Weighted cluster bounds for the spinless t–V model on the Kekulé honeycomb lattice at n = 1/2

Spinless fermions move on an infinite two-dimensional lattice with sites A, B, C, D, E and F in each cell. Each cell's bonds, with the far end's cell offset in brackets, are of two types:
  α (in hexagons): A–B, A–F, B–C, C–D, D–E, E–F, with t = 1, V = 1.5
  β (between hexagons): A–D(1,0), B–E(0,1), F–C(1,−1), with t = 0.8, V = 1.2
Each site has three bonds.

  H = Σ_bonds [−t T_ij + V q_i q_j],

with T_ij = c†_i c_j + h.c. and q_i = n_i − ½. There are n = 1/2 fermions per site, or 3 per cell, and e is the ground-state energy per site. How well do clusters of 2 to 14 sites bound e from below?

Bounds are rounded outwards (lower ones down, upper ones up). Unless stated otherwise, gaps and percentages come from the printed numbers.

Single bonds. First write H as a sum of two-site operators h.
  α, 6 per cell: h = −T_12 + 1.5 q_1 q_2. With N = 0 to 2 fermions the lowest levels are 0.375, −1.375 and 0.375.
  β, 3 per cell: h = −0.8 T_12 + 1.2 q_1 q_2. The levels are 0.3, −1.1 and 0.3.
The minima add, so e ≥ [6 × (−1.375) + 3 × (−1.1)]/6 = −1.9250.

Upper bounds come from trial states. Uncorrelated sites, filled at random, have energy 0. A Hartree–Fock state (densities that differ by up to 0.52 on equivalent sites) gives e ≤ −0.9088. Separate strips holding 8/9 of the bonds, in matrix-product states of bond dimension 50, give e ≤ −0.9025. A gap is the distance from a lower bound to −0.9088, relative to the energy 0.9088 gained over the uncorrelated sites.

Anderson's clusters. Averaging a ground state over the lattice's symmetries keeps its energy and gives equivalent terms equal means. All sites are equivalent. So if a cluster operator h has the same total coefficient, for each type of term, as one cell of H, then 6e = ⟨h⟩, which is at least the lowest level λ of h over all sectors of particle number. Particle–hole symmetry makes a chemical potential unnecessary. A cluster's means refer to the lowest state of h, or to a mixture if there are several. The table gives the lower bound on e when each total is shared equally, and when the shares are optimized. Sites are named by position, so B10 is site B of cell (1,0).
row | sites | shape | bonds | largest sector | equal weights | optimized | gap | seconds
(a) | A00 B00 E01 | path | 1α 1β | 3 | −1.4424 | −1.4424 | 59% | <0.1
(b) | A00 B00 C00 E01 | star | 2α 1β | 6 | −1.0620 | −1.0620 | 17% | <0.1
(c) | A00 B00 C00 D00 E01 | tree | 3α 1β | 10 | −1.1943 | −1.0479 | 15% | <0.1
(d) | A00 B00 E01 F01 C10 D10 | 6-ring | 3α 3β | 20 | −1.4113 | −1.4113 | 55% | <0.1
(e) | A00 B00 C00 D01 E01 F01 | tree | 4α 1β | 20 | −1.0380 | −1.0380 | 14% | <0.1
(f) | A00 B00 C00 D00 E00 F00 E01 | 6-ring, one dangling site | 6α 1β | 35 | −1.1896 | −1.0398 | 14% | <0.1
(g) | A00 B00 C00 D00 D01 E01 F01 | tree | 5α 1β | 35 | −1.1108 | −1.0326 | 14% | 0.1
(h) | A00 B00 C00 D00 E00 F00 D01 E01 | 6-ring, two dangling sites | 7α 1β | 70 | −1.1682 | −1.0397 | 14% | 0.2
(i) | A00 B00 C00 F00 D01 E01 F01 D10 | tree | 5α 2β | 70 | −1.0844 | −1.0205 | 12% | 0.2
(j) | A00 B00 C00 D00 E00 F00 D01 E01 F01 | 6-ring, three dangling sites | 8α 1β | 126 | −1.1086 | −1.0218 | 12% | 0.2
(k) | A01 B01 C01 D01 E01 F01 E02 C10 D11 | 6-ring, three dangling sites | 6α 3β | 126 | −1.0629 | −1.0047 | 11% | 0.2
(l) | A00 B00 C00 D00 E00 F00 E01 F01 C10 D10 | two 6-rings | 8α 3β | 252 | −1.1120 | −1.0190 | 12% | 0.5
(m) | A00 B00 C00 F00 A01 D01 E01 F01 C10 D10 | 6-ring, four dangling sites | 7α 3β | 252 | −1.1197 | −1.0136 | 12% | 0.3
(n) | A00 B00 C00 D00 E00 F00 A01 B01 C01 D01 E01 F01 | two 6-rings | 12α 1β | 924 | −1.1840 | −1.0182 | 12% | 0.8
(o) | A00 B00 C00 F00 A01 D01 E01 F01 B10 C10 D10 E10 | 6-ring, six dangling sites | 9α 3β | 924 | −1.0819 | −1.0043 | 11% | 0.4
(p) | A00 B00 C00 D00 E00 F00 A01 B01 C01 D01 E01 F01 C10 D10 | three 6-rings | 13α 3β | 3432 | −1.1003 | −0.9883 | 8.7% | 6
(q) | A01 B01 C01 E01 F01 A02 D02 E02 F02 C10 B11 C11 D11 E11 | 6-ring, eight dangling sites | 10α 4β | 3432 | −1.0563 | −0.9744 | 7.2% | 14
With equal weights (c), (d), (f), (g), (h), (i), (j), (k), (l), (m), (n), (o), (p) and (q) each lose to some smaller cluster. Optimized, (g) with 7 sites beats every equal-weight row. At equal size, optimized (e) beats (d), (g) beats (f), (i) beats (h), (m) beats (l), (o) beats (n) and (q) beats (p) despite having fewer bonds.

Number the sites as listed, from 1. Row (c) has bonds α 12 23 34, β 25. Its optimized weights round to
  h = −2.92 T_12 − 2.66 T_23 − 0.42 T_34 − 2.4 T_25 + 3.74 q_1 q_2 + 5.69 q_2 q_3 − 0.43 q_3 q_4 + 3.6 q_2 q_5.
With 0, 1, 2, … fermions the lowest levels are about 3.15, −6.288, −6.287, −6.287, −6.288, 3.15. The proved minimum gives e ≥ −6.2880/6 = −1.0480. A separate certificate, not shown, has less rounded coefficients, and its own minimum over all particle numbers gives −1.0479.

Row (k) has bonds α 12 16 23 34 45 56, β 19 27 68. In its certificate, h is the sum over rows of the coefficient times the average of the operators.
operators | equal share | mean at equal shares (uncertified) | optimized coefficient, rounded
T_ij on α bonds, total −6:
  T_12, T_16 | 1/3 | 0.38 | −3.5
  T_23, T_56 | 1/3 | 0.52 | −2.24
  T_34, T_45 | 1/3 | 0.64 | −0.26
T_ij on β bonds, total −2.4:
  T_19 | 1/3 | 0.78 | −0.55
  T_27, T_68 | 2/3 | 0.67 | −1.85
q_i q_j on α bonds, total 9:
  q_1 q_2, q_1 q_6 | 1/3 | −0.08 | 6.16
  q_2 q_3, q_5 q_6 | 1/3 | −0.12 | 2.92
  q_3 q_4, q_4 q_5 | 1/3 | −0.14 | −0.08
q_i q_j on β bonds, total 3.6:
  q_1 q_9 | 1/3 | −0.19 | 0.18
  q_2 q_7, q_6 q_8 | 2/3 | −0.15 | 3.42
The levels are about 3.15, −2.71, −5.76, −5.97, −6.028, −6.028, −5.97, −5.76, −2.71, 3.15. The proved minimum gives e ≥ −6.0279/6 ≥ −1.0047. Equal weights let ⟨T_34⟩ exceed ⟨T_12⟩ by 0.26, and the optimum brings both to about 0.54.

Reweighting (k) gains 0.0582, or 38% of its gap at equal weights. By the unrounded bounds of separate runs, reweighting only T_ij gives 65% of that gain and only q_i q_j gives 39%.

The gap 0.0959 of (k) splits among the terms of H by the difference of their uncertified means:
term | coefficient per site | mean in the bound | in the best trial state | part of the gap
T_ij on α bonds | −1 | 0.5400 | 0.5144 | 0.026
T_ij on β bonds | −0.4 | 0.5070 | 0.3364 | 0.068
q_i q_j on α bonds | 1.5 | −0.1257 | −0.1346 | −0.013
q_i q_j on β bonds | 0.6 | −0.1222 | −0.0967 | 0.015

Result: −0.9744 ≤ e ≤ −0.9088, a gap of 7.2%. The lower bound comes from row (q), by a separate certificate that is not shown.